Handy–Bessis bounds for the potential 1/r⁴ − 5/r³ − 0.5r⁴ + 0.25r⁶ (five dimensions, ℓ = 0)

A particle in five dimensions has H = ½p² + V(r), with V = 1/r⁴ − 5/r³ − 0.5r⁴ + 0.25r⁶ and ħ = m = 1. Its angular momentum is ℓ = 0. Bound the lowest level of this sector, E₀.

Bounds, including derived ones, are rounded outwards (lower ones down, upper ones up). Widths and widening factors come from the printed numbers.

The reduced radial function u obeys −0.5u″ + Uu = Eu, with U = r⁻⁴ − 5r⁻³ + r⁻² − 0.5r⁴ + 0.25r⁶, and vanishes at the origin faster than any power. The lowest state has no node, so μₜ = ∫rᵗu dr are the moments of a positive measure. For a test function h, (H − E)h = R with
  R = −0.5h″ + (0.25r⁶ − 0.5r⁴ + r⁻² − 5r⁻³ + r⁻⁴ − E)h.
At E = E₀, ∫Ru dr = 0. Taking h = rᵗ for any integer t gives
  0.25μₜ₊₆ − 0.5μₜ₊₄ − Eμₜ − 0.5(t + 1)(t − 2)μₜ₋₂ − 5μₜ₋₃ + μₜ₋₄ = 0
With μ₀ = 1, in terms of E, μ₁, μ₋₁, μ₂, μ₋₂, μ₃, μ₋₃, μ₄, μ₋₄ and μ₅,
  μ₆ = 4E − 4μ₋₂ + 20μ₋₃ + 2μ₄ − 4μ₋₄
  μ₋₅ = Eμ₋₁ + 0.5μ₃ + 5μ₋₄ − 0.25μ₅
  μ₇ = 4Eμ₁ − 4μ₋₁ + 20μ₋₂ − 4μ₋₃ + 2μ₅
  μ₋₆ = 5Eμ₋₁ + 0.5μ₂ + Eμ₋₂ + 2.5μ₃ − 0.25μ₄ + 27μ₋₄ − 1.25μ₅

Their Hankel matrix must be positive, also when weighted by r. Where that fails, some h has R > 0, which the integral above forbids at E₀. At E = −25,
  h = 4800r − 10980 + 8820r⁻¹ − 2870r⁻² + 450r⁻³ − 34r⁻⁴ + r⁻⁵
  h″ = 17640r⁻³ − 17220r⁻⁴ + 5400r⁻⁵ − 680r⁻⁶ + 30r⁻⁷
  R = 1200r⁷ − 2745r⁶ − 195r⁵ + 4772.5r⁴ − 4297.5r³ + 1426.5r² + 119775.25r − 274483 + 225299.5r⁻¹ − 106730r⁻² + 70950r⁻³ − 50190r⁻⁴ + 20945r⁻⁵ − 4814r⁻⁶ + 606r⁻⁷ − 39r⁻⁸ + r⁻⁹
R is positive for r > 0, with minimum 370 at r ≈ 0.862. As h > 0 too, the local energy E + R/h exceeds E, and E₀ > −25 (Barta).
At E = −14,
  h = 15000r² − 61000r + 97110 − 73950r⁻¹ + 27930r⁻² − 5740r⁻³ + 660r⁻⁴ − 40r⁻⁵ + r⁻⁶
  h″ = 30000 − 147900r⁻³ + 167580r⁻⁴ − 68880r⁻⁵ + 13200r⁻⁶ − 1200r⁻⁷ + 42r⁻⁸
  R = 3750r⁸ − 15250r⁷ + 16777.5r⁶ + 12012.5r⁵ − 41572.5r⁴ + 35540r³ + 196200r² − 851140r + 1359210.25 − 1171280r⁻¹ + 808129.5r⁻² − 626910r⁻³ + 420240r⁻⁴ − 185460r⁻⁵ + 50704r⁻⁶ − 8480r⁻⁷ + 840r⁻⁸ − 45r⁻⁹ + r⁻¹⁰
R is positive for r > 0, with minimum 200 at r ≈ 0.589. Here h changes sign at r ≈ 0.181 and 1.02. Kept only where h < 0, so that hR < 0, the test function is a trial state of energy below E, so E₀ < −14.
The table has the best bounds found as more moments are used, each with an exactly checked h. Diagonalization guides the search for E. The interval's width is relative to the first excitation energy in this sector, E₁ − E₀ ≈ 17.7.

moments | matrix size | E₀ | width | seconds
r⁻⁶ to r⁴ | 6 | ≥ −96.1 | — | 0.04
r⁻⁷ to r⁵ | 7 | ≥ −37.1 | — | 0.04
r⁻⁸ to r⁶ | 8 | [−37.1, 41.3] | 4.4 | 0.09
r⁻⁹ to r⁷ | 9 | [−23.4, 1.2] | 1.4 | 0.09
r⁻¹¹ to r⁹ | 11 | [−19.5, −15.4] | 0.23 | 0.1
r⁻¹³ to r¹¹ | 13 | [−18.50, −17.90] | 0.034 | 0.2
r⁻¹⁵ to r¹³ | 15 | [−18.345, −18.27] | 0.0042 | 0.3
r⁻¹⁷ to r¹⁵ | 17 | [−18.3275, −18.319] | 4.8×10⁻⁴ | 0.4
r⁻²¹ to r¹⁹ | 21 | [−18.325666, −18.32559] | 4.3×10⁻⁶ | 0.8

With moments from r⁻¹³ to r¹¹: leaving out the matrix weighted by r widens the interval to [−19.7, −17.85], by a factor of 3.1.

E₀ is concave in the coefficient of r⁴ in V, with slope ⟨r⁴⟩. The same method gives E₀ ≥ −18.336931 at −0.7 and E₀ ≥ −18.314445 at −0.3. The chords to E₀ ≤ −18.32559 at −0.5 put ⟨r⁴⟩ in [0.05572, 0.05671], and diagonalization gives 0.05620.

Let E* be the lowest level for ℓ = 1. With test functions h,
  R = −0.5h″ + (0.25r⁶ − 0.5r⁴ + 3r⁻² − 5r⁻³ + r⁻⁴ − E)h
  0.25μₜ₊₆ − 0.5μₜ₊₄ − Eμₜ − 0.5(t + 2)(t − 3)μₜ₋₂ − 5μₜ₋₃ + μₜ₋₄ = 0
  μ₆ = 4E − 12μ₋₂ + 20μ₋₃ + 2μ₄ − 4μ₋₄
  μ₋₅ = Eμ₋₁ + 0.5μ₃ − 2μ₋₃ + 5μ₋₄ − 0.25μ₅
  μ₇ = 4Eμ₁ − 12μ₋₁ + 20μ₋₂ − 4μ₋₃ + 2μ₅
At E = −10,
  h = 2000r − 5817 + 5780r⁻¹ − 2100r⁻² + 360r⁻³ − 30r⁻⁴ + r⁻⁵
  h″ = 11560r⁻³ − 12600r⁻⁴ + 4320r⁻⁵ − 600r⁻⁶ + 30r⁻⁷
  R = 500r⁷ − 1454.25r⁶ + 445r⁵ + 2383.5r⁴ − 2800r³ + 1042.5r² + 19820.25r − 58155 + 63799.5r⁻¹ − 48451r⁻² + 46245r⁻³ − 35017r⁻⁴ + 15210r⁻⁵ − 3690r⁻⁶ + 498r⁻⁷ − 35r⁻⁸ + r⁻⁹
R is positive for r > 0, with minimum 47 at r ≈ 0.391. Also h > 0, so E* > −10.
Moments from r⁻²¹ to r¹⁹ put E* in [−5.970103, −5.970056], and E* − E₀ in [12.355487, 12.355610].